Bounds along a uniform stretch of BeHeH⁵⁺ (isosceles triangle with apex angle 90°)

Two electrons move in the continuum around fixed nuclei: He and H are each a distance R from Be, at an angle of 90°. In atomic units Ĥ = h₁ + h₂ + 1/r₁₂ + 13.4142…/R, with h = −∇²/2 − 2/r_He − 4/r_Be − 1/r_H, and the last term of Ĥ is the Coulomb energy among the centres. The point group is Cs, with He at (0.73, 0, 0)R, Be at (−0.25, −0.20, 0)R and H at (−0.45, 0.78, 0)R. Enclose the lowest singlet and triplet at R = 0.6, 1 and 2, and the two-electron levels between those sizes.

Bounds are rounded outwards (lower ones down, upper ones up), with a²L rounded down and the tangents' coefficients up. Gaps come from the printed numbers.

Certified lower bounds on the lowest few levels of h are:

R | 1a′ | 2a′ | 3a′ | 1a″
0.6 | −13.133 | −6.642 | −5.643 | −5.072
1 | −11.062 | −6.141 | −4.924 | −4.389
2 | −9.505 | −4.525 | −3.665 | −3.419

The electrons' repulsion is positive, so filling those levels gives a lower bound, called bare. Bazley's bound restores part of the repulsion, by the Cauchy–Schwarz inequality 1/r₁₂ ≥ (Q r₁₂ Q)⁻¹ on a set Q of orbital pairs. Correlated Gaussians give the upper bound. If that lies below Bazley's bound ρ on the next level of the same symmetry (or a later one, if several are treated together), their residual, weighted by the inverse kinetic energy, gives a third lower bound (Temple and Lehmann). The lowest singlet has no node and so is totally symmetric, while for other spins the lower bounds are taken over every symmetry and Gaussians are tried in the likeliest. The leading configurations' weights are uncertified. These first tables omit the Coulomb energy among the centres, and give in brackets the gap to the upper bound as a share of the trial function's mean electron repulsion W.

R | lowest singlet found | W | bare | Bazley | ρ | best enclosure
0.6 | ¹A′ (1a′)² 98% | 2.267 | −26.266 | −24.021 (7.1%) | −18.167 | [−23.8608554, −23.8608129] (0.0019%)
1 | ¹A′ (1a′)² 98% | 2.143 | −22.124 | −20.017 (10%) | −16.046 | [−19.8005349, −19.8005029] (0.0015%)
2 | ¹A′ (1a′)² 98% | 2.186 | −19.010 | −16.884 (10%) | −13.425 | [−16.6647756, −16.6647454] (0.0014%)

R | lowest triplet found | W | bare | Bazley | ρ | best enclosure
0.6 | ³A′ 1a′ 2a′ 99% | 1.220 | −19.775 | −18.538 (2.1%) | −17.615 | [−18.51417, −18.51290] (0.10%)
1 | ³A′ 1a′ 2a′ over 99% | 0.970 | −17.203 | −16.235 (4.5%) | −15.012 | [−16.192216, −16.191831] (0.040%)
2 | ³A′ 1a′ 2a′ 98% | 0.564 | −14.030 | −13.445 (3.1%) | −12.421 | [−13.427664, −13.427484] (0.032%)

R | triplet − singlet with Bazley's bounds | with the best
0.6 | [5.3228129, 5.50810] | [5.3466429, 5.3479554]
1 | [3.5655029, 3.825169] | [3.6082869, 3.6087039]
2 | [3.2197454, 3.456516] | [3.2370814, 3.2372916]

Scaling lengths by R turns R²Ĥ into a kinetic energy plus R times a fixed potential, so for the total energy R²E is concave. At each size a, adding the centres' unrounded energy gives totals L ≤ E ≤ U. Chords of a²L bound R²E from below, and the trial function, of kinetic energy T, gives the tangent a²T + a(U − T)R from above. U is raised by 0.0001, which covers the rounding of T for R ≥ a/2.

a | singlet [L, U] | T | a²L | tangent | halfway to the next size
0.6 | [−1.5039, −1.5036] | 14.5244 | −0.5415 | 5.2288 − 9.6168R | E(0.8) ∈ [−5.5, −3.8]
1 | [−6.3864, −6.3861] | 13.3996 | −6.3864 | 13.3996 − 19.7857R | E(1.5) ∈ [−10.3, −7.2]
2 | [−9.9577, −9.9575] | 13.6247 | −39.8308 | 54.4988 − 47.1644R | —

a | triplet [L, U] | T | a²L | tangent | halfway to the next size
0.6 | [3.8428, 3.8443] | 13.7864 | 1.3834 | 4.9632 − 5.9652R | E(0.8) ∈ [−1.1, 0.3]
1 | [−2.7781, −2.7775] | 11.8057 | −2.7781 | 11.8057 − 14.5832R | E(1.5) ∈ [−6.6, −4.4]
2 | [−6.7206, −6.7202] | 10.0434 | −26.8824 | 40.1736 − 33.5272R | —